Order of two Bloch levels at Γ in a hexagonal lattice with plane group p6

A particle in the infinite continuum has H = −∇² + V, with

V = 0.5 C₁ − 0.3 C₂
C₁ = cos x + cos y + cos(x − y)
C₂ = cos(3x − y) + cos(2x − 3y) + cos(x + 2y)

The coordinates are the phases bᵢ·r of the cell's reciprocal basis, so ∇² = ∂x² + ∂x∂y + ∂y², with energies in units of ħ²b₁²/2m. Reciprocal vectors G = (h, j) have integer entries, and |G|² = h² + hj + j².

At Bloch vector k = (0, 0), sector A is odd under (x, y) → (y, −x + y). Sector B is even under (y, −x + y). Bound their lowest levels, E_A and E_B, and Δ = E_B − E_A.

Bounds are rounded outwards (lower ones down, upper ones up), and each term in a sum's upper bound is rounded up. Percentages and bounds on Δ come from the printed numbers.

Term by term V ≥ −(0.5×3 + 0.3×3) = −2.4, and subdividing the cell proves V ≥ v = −1.22.

Sector A has symmetrized waves of kinetic energy 1, 3, 4, …, of which seven are needed.

function | kinetic energy t | mean square
f₁ = sin x − sin y − sin(x − y) | 1 | 3/2
f₂ = sin(2x − y) − sin(x − 2y) − sin(x + y) | 3 | 3/2
f₃ = sin 2x − sin 2y − sin(2x − 2y) | 4 | 3/2
f₄ = sin(3x − 2y) − sin(2x + y) − sin(x − 3y) | 7 | 3/2
f₅ = sin 3x − sin 3y − sin(3x − 3y) | 9 | 3/2
f₆ = sin(4x − 2y) − sin(2x − 4y) − sin(2x + 2y) | 12 | 3/2
f₇ = sin(4x − y) − sin(3x − 4y) − sin(x + 3y) | 13 | 3/2

C₁f₁ = −f₁ + (1/2) f₃
C₂f₁ = −(1/2) f₂ + (1/2) f₃ + (1/2) f₄ − (1/2) f₅ − (1/2) f₆ + (1/2) f₇
Vf₁ = −0.5 f₁ + 0.15 f₂ + 0.1 f₃ − 0.15 f₄ + 0.15 f₅ + 0.15 f₆ − 0.15 f₇

So f₁ has energy θ = 1 − 0.5 = 0.5, and squared couplings (after normalization) w₂ = 0.15² = 0.0225, w₃ = 0.1² = 0.01, w₄ = 0.15² = 0.0225, w₅ = 0.15² = 0.0225, w₆ = 0.15² = 0.0225 and w₇ = 0.15² = 0.0225. W = V − v is nonnegative with mean 0.72 in f₁, so Cauchy–Schwarz gives W ≥ |Wf₁⟩⟨Wf₁|/⟨f₁, Wf₁⟩ (Aronszajn). This rank-one term lifts the lowest level of −∇² + v from −0.22 to at least E, for any E between that and the next level, 1.78, at which Σ w/(t + v − E) ≤ 0.72²/(E + 0.22) − 0.72. At E = 0.468 the left side is 0.0225/1.312 + 0.01/2.312 + 0.0225/5.312 + 0.0225/7.312 + 0.0225/10.312 + 0.0225/11.312 ≤ 0.0172 + 0.0044 + 0.0043 + 0.0031 + 0.0022 + 0.0020 = 0.0332 and the right is at least 0.0334, so E_A ≥ 0.468. V averages 0 in f₂, so f₁ + u f₂ has energy (0.5 + 0.3 u + 3 u²)/(1 + u²), and u = −0.06 gives E_A ≤ 0.492.

Sector B starts at t = 0, 1, 3, …, of which three are needed.

function | t | mean square
g₁ = 1 | 0 | 1
g₂ = cos x + cos y + cos(x − y) | 1 | 3/2
g₃ = cos(3x − y) + cos(2x − 3y) + cos(x + 2y) | 7 | 3/2

C₁g₁ = g₂
C₂g₁ = g₃
Vg₁ = 0.5 g₂ − 0.3 g₃

Here θ = 0, and w₂ = 0.5²×(3/2) = 0.375 and w₃ = 0.3²×(3/2) = 0.135. Now W has mean 1.22, and E = −0.58 lies between −1.22 and −0.22. The sum is 0.375/0.36 + 0.135/6.36 ≤ 1.042 + 0.022 = 1.064, against 1.22²/0.64 − 1.22 ≥ 1.105, so E_B ≥ −0.58. V averages 0.5 in g₂, so g₁ + u g₂ has energy (1.5 u + 2.25 u²)/(1 + 1.5 u²), and u = −0.29 gives E_B ≤ −0.21.

So far −1.072 ≤ Δ ≤ −0.678, which already puts B lower. Now let P project on a sector's n functions of least kinetic energy, listed above or not. Ritz's upper bound ignores the rest. Schur's lower bound keeps the couplings to them, but lowers V to −1.22 among them. Aronszajn's lowers W = V + 1.22 ≥ 0 to WP(PWP)⁻¹PW, and also bounds the second level, which Temple's inequality needs.

sector | n | Ritz (upper) | Schur | Aronszajn | Temple | (upper − best lower)/splitting | time
A | 1 | 0.500 | 0.467 | 0.468 | 0.407 | 4.5% | 3 ms
A | 3 | 0.489 | 0.476 | 0.476 | 0.450 | 1.8% | 3 ms
A | 7 | 0.4800 | 0.4776 | 0.4777 | 0.4692 | 0.32% | 3 ms
A | 16 | 0.4778769 | 0.4778751 | 0.4778751 | 0.4778563 | 0.00025% | 4 ms
B | 1 | 0.00 | −0.75 | −0.58 | −0.82 | 81% | 3 ms
B | 3 | −0.222 | −0.243 | −0.243 | −0.291 | 2.9% | 3 ms
B | 7 | −0.23997 | −0.24068 | −0.24067 | −0.24437 | 0.097% | 4 ms
B | 16 | −0.2406086 | −0.2406111 | −0.2406111 | −0.2406443 | 0.00035% | 3 ms

Hence −0.7184880 ≤ Δ ≤ −0.7184837, and B is lower. Among all the levels at this k (uncertified), E_A is band 2 and E_B is band 1.

First-order perturbation theory gives Δ = −0.5. Second order gives 0.5 − 0.0225/2 − 0.01/3 − 0.0225/6 − 0.0225/8 − 0.0225/11 − 0.0225/12 ≈ 0.4749 for A, which is provably too low, by about 0.41% of |Δ|. For B it gives 0 − 0.375/1 − 0.135/7 ≈ −0.3943, which is provably too low, by about 21% of |Δ|.

Against E_B ≈ −0.2406110 (from a more precise calculation), at n = 7 the Ritz value, −0.2399784, is 0.0006326 too high and the Schur bound, −0.2406782, is 0.0000672 too low. The omitted part of the state has mean kinetic energy 13 and mean potential −0.008 (uncertified), where the bound assumes −1.22. Giving every omitted function the least of their kinetic energies, 12, makes the Schur bound −0.2407222, which multiplies its error by 1.7. Using the floor −2.4 instead makes the Schur bound −0.2407578, which multiplies its error by 2.2.